A band-filling lower bound for the Kondo lattice model on the honeycomb lattice at n = 1

Spin-½ electrons move on an infinite two-dimensional lattice with sites A and B in each cell. Each site i also has a localized spin ½, labelled i′. Each cell's bonds, with the far end's cell offset in brackets, are A–B, B–A(1,0), B–A(0,1). Each site has three bonds.

  H = −Σ_bonds t T_ij + Σ_sites J_K S_i·S_i′,

with T_ij = Σ_σ (c†_iσ c_jσ + h.c.), n_i = n_i↑ + n_i↓ and S_i the spin at i. Here t = 1 and J_K = 1. There is n = 1 electron per site, and e is the ground-state energy per site. How well does Pauli's principle for composite fermions bound e?

Bounds are rounded outwards (lower ones down, upper ones up). Gaps and percentages come from the printed numbers.

All sites are equivalent, so a ground state averaged over lattice symmetries and spin rotations has ⟨n_iσ⟩ = 1/2. Let F_i = (S_i′·σ)c_i, with σ the Pauli matrices, and y = S_i·S_i′. Summed over spin, c†F = 2y and F†F = (3/4)n_i − 2y. The mean anticommutators are 1 for c and 3/4 − 2⟨y⟩ for F, with no cross term, and ⟨y⟩ ≥ −3/4 makes the latter at most 9/4. For any μ and λ, H − (μ − 3λ/4)N is a quadratic form in (c, F), and each level ε of the hopping matrix gives it the block [[ε − μ, 0.25 + λ/2], [0.25 + λ/2, λ]]. Since 0 ≤ A†A ≤ {A, A†} for any sum A of these operators, the matching block of occupations lies between 0 and diag(1, 9/4). Its least energy f is the sum of the negative eigenvalues of that diagonal matrix times the form's block. They solve E² − τE + D = 0, with τ the product's trace and D its determinant. With both spins,
  e ≥ μ − 0.75λ + 2 avg f(ε),
where avg is the mean over the levels.

At wave vector k the levels solve ε² − 3 − 2 cos k₁ − 2 cos k₂ − 2 cos(k₁ − k₂) = 0. Let w sum the products of t over the walks of j steps from A to each site. By j:
    1: 1 on B(−1,0), B(0,−1), B. Σw² = 3.
    2: 3 on A; 1 on A(−1,0), A(−1,1), A(0,−1), A(0,1), A(1,−1), A(1,0). Σw² = 15.
    3: 5 on B(−1,0), B(0,−1), B; 2 on B(−1,−1), B(−1,1), B(1,−1); 1 on B(−2,0), B(−2,1), B(0,−2), B(0,1), B(1,−2), B(1,0). Σw² = 93.
    4: 15 on A; 8 on A(−1,0), A(−1,1), A(0,−1), A(0,1), A(1,−1), A(1,0); 2 on A(−2,1), A(−1,−1), A(−1,2), A(1,−2), A(1,1), A(2,−1); 1 on A(−2,0), A(−2,2), A(0,−2), A(0,2), A(2,−2), A(2,0). Σw² = 639.
    5: 31 on 3 sites; 18 on 3 sites; 11 on 6 sites; 3 on 6 sites; 2 on 3 sites; 1 on 6 sites. Σw² = 4653.
    6: 93 on A; 60 on 6 sites; 24 on 6 sites; 15 on 6 sites; 3 on 12 sites; 1 on 6 sites. Σw² = 35169.
The moment M_j = avg ε^j is (−1)^j w at the start, and M_2j = Σw². So M_2 = 3, M_4 = 15, M_6 = 93 and M_8 = 639, and odd ones vanish.

A site's |t| add up to 3, so x = ε/3 lies in [−1, 1], and any polynomial p(x) ≤ f there gives a bound. It suffices that p ≤ 0, p ≤ τ and p² − τp + D ≥ 0, which exact root isolation confirms. The mean of x^j is M_j/3^j.
  μ = −0.1, λ = 0: τ = ε + 0.1, D = −0.140625, p = −1.19x² + 1.421x − 0.499, and −0.1 + 2(−0.499 − 1.19 × 1/3) gives e ≥ −1.8914.
  μ = −0.1, λ = 0: τ = ε + 0.1, D = −0.140625, p = 0.572x⁴ + 0.058x³ − 1.656x² + 1.394x − 0.413, and −0.1 + 2(−0.413 − 1.656 × 1/3 + 0.572 × 5/27) gives e ≥ −1.8182.
  μ = −0.1, λ = 0.1: τ = ε + 0.325, D = 0.225ε − 0.18, p = −0.77x⁶ + 0.233x⁵ + 1.731x⁴ − 0.315x³ − 2.154x² + 1.589x − 0.321, and −0.175 + 2(−0.321 − 2.154 × 1/3 + 1.731 × 5/27 − 0.77 × 31/243) gives e ≥ −1.8084.
For the last, with each entry rounded from its exact value:
ε | τ | D | roots | f | p
−3 | −2.675 | −0.855 | −2.964, 0.289 | −2.964 | −3.021
−2.25 | −1.925 | −0.686 | −2.232, 0.307 | −2.232 | −2.236
−1.5 | −1.175 | −0.518 | −1.516, 0.341 | −1.516 | −1.526
−0.75 | −0.425 | −0.349 | −0.840, 0.415 | −0.840 | −0.842
0 | 0.325 | −0.180 | −0.292, 0.617 | −0.292 | −0.321
0.75 | 1.075 | −0.011 | −0.010, 1.085 | −0.010 | −0.056
1.5 | 1.825 | 0.158 | 0.091, 1.734 | 0 | −0.001
2.25 | 2.575 | 0.326 | 0.134, 2.441 | 0 | −0.008
3 | 3.325 | 0.495 | 0.156, 3.169 | 0 | −0.007

Upper bounds come from trial states. Uncorrelated sites, filled at random so as to minimize just the on-site terms, have energy −0.75. A Fermi sea among frozen local spins (hardly any net spin) gives e ≤ −1.6005. Separate strips holding 13/15 of the bonds, in matrix-product states of bond dimension 120, give e ≤ −1.5369. A gap is the distance from a lower bound to −1.6005, relative to the energy −0.75 + 1.6005 = 0.8505 gained over the uncorrelated sites.

Higher degrees use longer walks:
highest degree allowed | μ | λ | lower bound | gap | seconds
2 | −0.1 | 0 | −1.8914 | 34% | 0.2
4 | −0.1 | 0 | −1.8182 | 26% | 0.2
6 | −0.1 | 0.1 | −1.8084 | 24% | 0.2
8 | −0.05 | 0.03 | −1.7606 | 19% | 0.3
12 | −0.05 | 0.04 | −1.7561 | 18% | 0.4
16 | −0.04 | 0.04 | −1.7555 | 18% | 0.6
24 | −0.04 | 0.04 | −1.7551 | 18% | 0.9

Bounding the two parts of H separately gives −1.5761 for the free band (at degree 24) and −0.75 for the on-site term, or −2.3261 together, a gap of 85%. The table's last row closes 79% of that. With λ = 0, which leaves out the identity for F†F, degree 24 gives −1.7775 in place of −1.7551.

Anderson's bound instead spreads one cell of H over equivalent terms of an operator h on the sites A00 B00 A01 A10, numbered from 1, and takes its lowest level over all particle numbers. Sites are named by position, so B10 is site B of cell (1,0). The best weights round to
  h = −3(T_12 + T_23 + T_24)/3 + 2 S_2·S_2′.
With 0, 1, 2, … electrons the lowest levels are about 0.00, −2.64, −3.611, −3.611, −3.611, −3.611, −3.611, −2.64, 0.00. The proved minimum gives e ≥ −3.6108/2 = −1.8054.
Below, J_K varies, and new upper bounds are from mean-field states or uncorrelated sites.
J_K | separate parts | degree 24 | cluster | upper bound
0.25 | −1.7636 | −1.5905 | −1.7357 | −1.5761
0.5 | −1.9511 | −1.6232 | −1.7478 | −1.5812
1 | −2.3261 | −1.7551 | −1.8054 | −1.6005
2 | −3.0761 | −2.1882 | −2.1046 | −1.6715
4 | −4.5761 | −3.3859 | −3.2685 | −3.0000
The cluster beats the degree-24 bound at J_K = 2 and 4.

Result: −1.7551 ≤ e ≤ −1.6005, a gap of 18%. The lower bound comes from band filling at degree 24, by a separate certificate that is not shown.